The order of the low levels of He₅H⁹⁺ (centred pentagon, R = 1.25 bohr)

Two electrons move in the continuum around fixed nuclei: He(1), He(2), He(3), He(4) and He(5) go round a regular pentagon, at a distance R from H at its centre, where R = 1.25. In atomic units Ĥ = h₁ + h₂ + 1/r₁₂, with h = −∇²/2 − 1/r_H − 2/r_He(1) − 2/r_He(2) − 2/r_He(3) − 2/r_He(4) − 2/r_He(5). Energies omit the nuclear repulsion, 5·2/1.25 + 5·4/1.4695 + 5·4/2.3776 ≈ 30.022. The point group is D5h, with H at (0, 0, 0) and He(1) at (1.25, 0, 0) and the others placed by symmetry. Levels are numbered 1¹A₁′, 2¹A₁′, … in each sector. How much of their order can be proved?

Bounds are rounded outwards (lower ones down, upper ones up). Gaps come from the printed numbers.

The states of h below −3.8 are counted by the eigenvalues above 1 of its Birman–Schwinger kernel. Expanding that in 1710 Sturmians, with a bound on the rest, shows that eigenvalue number 15 is at most 0.955, so there are only 14: 3×a₁′ + 2×e₁′ + 2×e₂′ + a₂″ + e₁″. Gaussian orbitals |i⟩ approximate those, and e₁′ + e₁″ + a₁′ + e₂′ more allow for correlation. Bounds on their residuals prove h ≥ Σ eᵢ|i⟩⟨i| − 3.8(1 − P), where P projects on all 21. These are the main ones used below, with their radius about the centre of charge, their mean inverse distance from each kind of centre (which shows where they sit) and their e:

orbital | √⟨r²⟩ | ⟨1/r_H⟩ | ⟨1/r_He(1)⟩ | e
1a₁′ | 1.03 | 1.37 | 0.86 | −8.424
1e₁′ | 1.29 | 0.90 | 0.91 | −7.366
1e₂′ | 1.43 | 0.77 | 0.94 | −6.250
2a₁′ | 1.34 | 1.41 | 0.80 | −5.759
1a₂″ | 1.3 | 0.92 | 0.65 | −5.561

Without repulsion a configuration has its bare energy, the sum of its e. A state with an electron outside P is only known to lie above −8.424 − 3.8 = −12.224, a ceiling on every bound from these orbitals. Bazley's projection restores part of the repulsion: by Cauchy–Schwarz, 1/r₁₂ is at least the operator that is (Q r₁₂ Q)⁻¹ on a set Q of configurations and 0 elsewhere, so that replacement lowers every level. Here Q holds all 441 products, and the true Ĥ in the same space gives upper bounds (34 s). Each gap is relative to the level's distance below the one-electron ion at −8.423.

level | leading configuration (uncertified) | its bare energy | lower | upper | gap
1¹A₁′ | (1a₁′)² 97% | −8.424 − 8.424 = −16.848 | −16.005 | −15.964 | 0.54%
1³E₁′ | 1a₁′ 1e₁′ 99% | −8.424 − 7.366 = −15.790 | −15.196 | −15.183 | 0.19%
1¹E₁′ | 1a₁′ 1e₁′ 97% | −8.424 − 7.366 = −15.790 | −14.892 | −14.824 | 1.1%
1¹E₂′ | (1e₁′)² 59% | −7.366 − 7.366 = −14.732 | −14.211 | −14.201 | 0.17%
1³A₂′ | (1e₁′)² 99% | −7.366 − 7.366 = −14.732 | −14.113 | −14.097 | 0.28%
1³E₂′ | 1a₁′ 1e₂′ 98% | −8.424 − 6.250 = −14.674 | −14.047 | −14.013 | 0.61%
2¹A₁′ | (1e₁′)² 91% | −7.366 − 7.366 = −14.732 | −13.947 | −13.868 | 1.5%
2¹E₂′ | 1a₁′ 1e₂′ 54% | −8.424 − 6.250 = −14.674 | −13.777 | −13.667 | 2.1%
1³A₁′ | 1a₁′ 2a₁′ over 99% | −8.424 − 5.759 = −14.183 | −13.534 | −13.479 | 1.1%
1³A₂″ | 1a₁′ 1a₂″ over 99% | −8.424 − 5.561 = −13.985 | −13.358 | −13.314 | 0.90%
3¹A₁′ | 1a₁′ 2a₁′ 92% | −8.424 − 5.759 = −14.183 | −13.339 | −13.169 | 3.6%
1¹A₂″ | 1a₁′ 1a₂″ 98% | −8.424 − 5.561 = −13.985 | −13.256 | −13.157 | 2.1%
2³E₂′ | 1e₁′ 1e₂′ 98% | −7.366 − 6.250 = −13.616 | −13.123 | −13.105 | 0.38%
2³E₁′ | 1e₁′ 1e₂′ 99% | −7.366 − 6.250 = −13.616 | −13.009 | −12.975 | 0.75%
2¹E₁′ | 1e₁′ 1e₂′ 82% | −7.366 − 6.250 = −13.616 | −12.930 | −12.854 | 1.7%
3¹E₂′ | 1e₁′ 1e₂′ 85% | −7.366 − 6.250 = −13.616 | −12.765 | −12.623 | 3.4%
3³E₁′ | 1e₁′ 2a₁′ 98% | −7.366 − 5.759 = −13.125 | −12.512 | −12.460 | 1.3%
1¹E₁″ | 1e₁′ 1a₂″ 51% | −7.366 − 5.561 = −12.927 | −12.415 | −12.391 | 0.60%
3¹E₁′ | 1e₁′ 2a₁′ 79% | −7.366 − 5.759 = −13.125 | −12.409 | −12.321 | 2.3%
1³E₁″ | 1e₁′ 1a₂″ 55% | −7.366 − 5.561 = −12.927 | −12.372 | −12.336 | 0.92%

The same calculation puts every other level at −12.267 or above, so exactly 4·1 + 7·2 + 3·3 + 6·6 = 63 states lie lower, counting each level's spin and spatial degeneracy. The proved order is 1¹A₁′ < 1³E₁′ < 1¹E₁′ < 1¹E₂′ < 1³A₂′ < 1³E₂′ < 2¹A₁′ < 2¹E₂′ < 1³A₁′ < {1³A₂″, 3¹A₁′, 1¹A₂″} < 2³E₂′ < 2³E₁′ < 2¹E₁′ < 3¹E₂′ < 3³E₁′ < {1¹E₁″, 3¹E₁′, 1³E₁″}, with chains of overlapping enclosures in braces. Within braces, 1³A₂″ lies below 1¹A₂″; 1¹E₁″ lies below 1³E₁″. Repulsion puts 1³E₂′ below 2¹A₁′, although 1a₁′ 1e₂′ starts 0.058 above (1e₁′)².

Separate Temple–Lehmann bounds with correlated Gaussians narrow 1¹A₁′ to [−15.970207, −15.969504], 1³E₁′ to [−15.18607, −15.18467] and 1¹E₁′ to [−14.83791, −14.83430].

Where one configuration makes up at least half of both a triplet and a singlet of the same symmetry, the best of these enclosures test Hund's rule. The means are those of the pure configuration in each spin:

configuration | levels | ⟨r₁₂⟩ | ⟨1/r₁₂⟩ | singlet − triplet | lower level
1a₁′ 1e₁′ | 1³E₁′, 1¹E₁′ | 1.82, 1.24 | 0.621, 1.04 | [0.34676, 0.35177] | triplet
1a₁′ 1e₂′ | 1³E₂′, 2¹E₂′ | 1.68, 1.60 | 0.674, 0.863 | [0.236, 0.380] | triplet
1a₁′ 2a₁′ | 1³A₁′, 3¹A₁′ | 1.60, 1.48 | 0.711, 1.02 | [0.140, 0.365] | triplet
1a₁′ 1a₂″ | 1³A₂″, 1¹A₂″ | 1.68, 1.47 | 0.682, 0.865 | [0.058, 0.201] | triplet
1e₁′ 1e₂′ | 2³E₂′, 3¹E₂′ | 2.18, 1.37 | 0.509, 1.02 | [0.340, 0.500] | triplet
1e₁′ 1e₂′ | 2³E₁′, 2¹E₁′ | 1.81, 1.74 | 0.646, 0.881 | [0.045, 0.155] | triplet
1e₁′ 2a₁′ | 3³E₁′, 3¹E₁′ | 1.85, 1.56 | 0.667, 0.838 | [0.051, 0.191] | triplet
1e₁′ 1a₂″ | 1³E₁″, 1¹E₁″ | 1.75, 1.73 | 0.652, 0.717 | [−0.079, −0.019] | singlet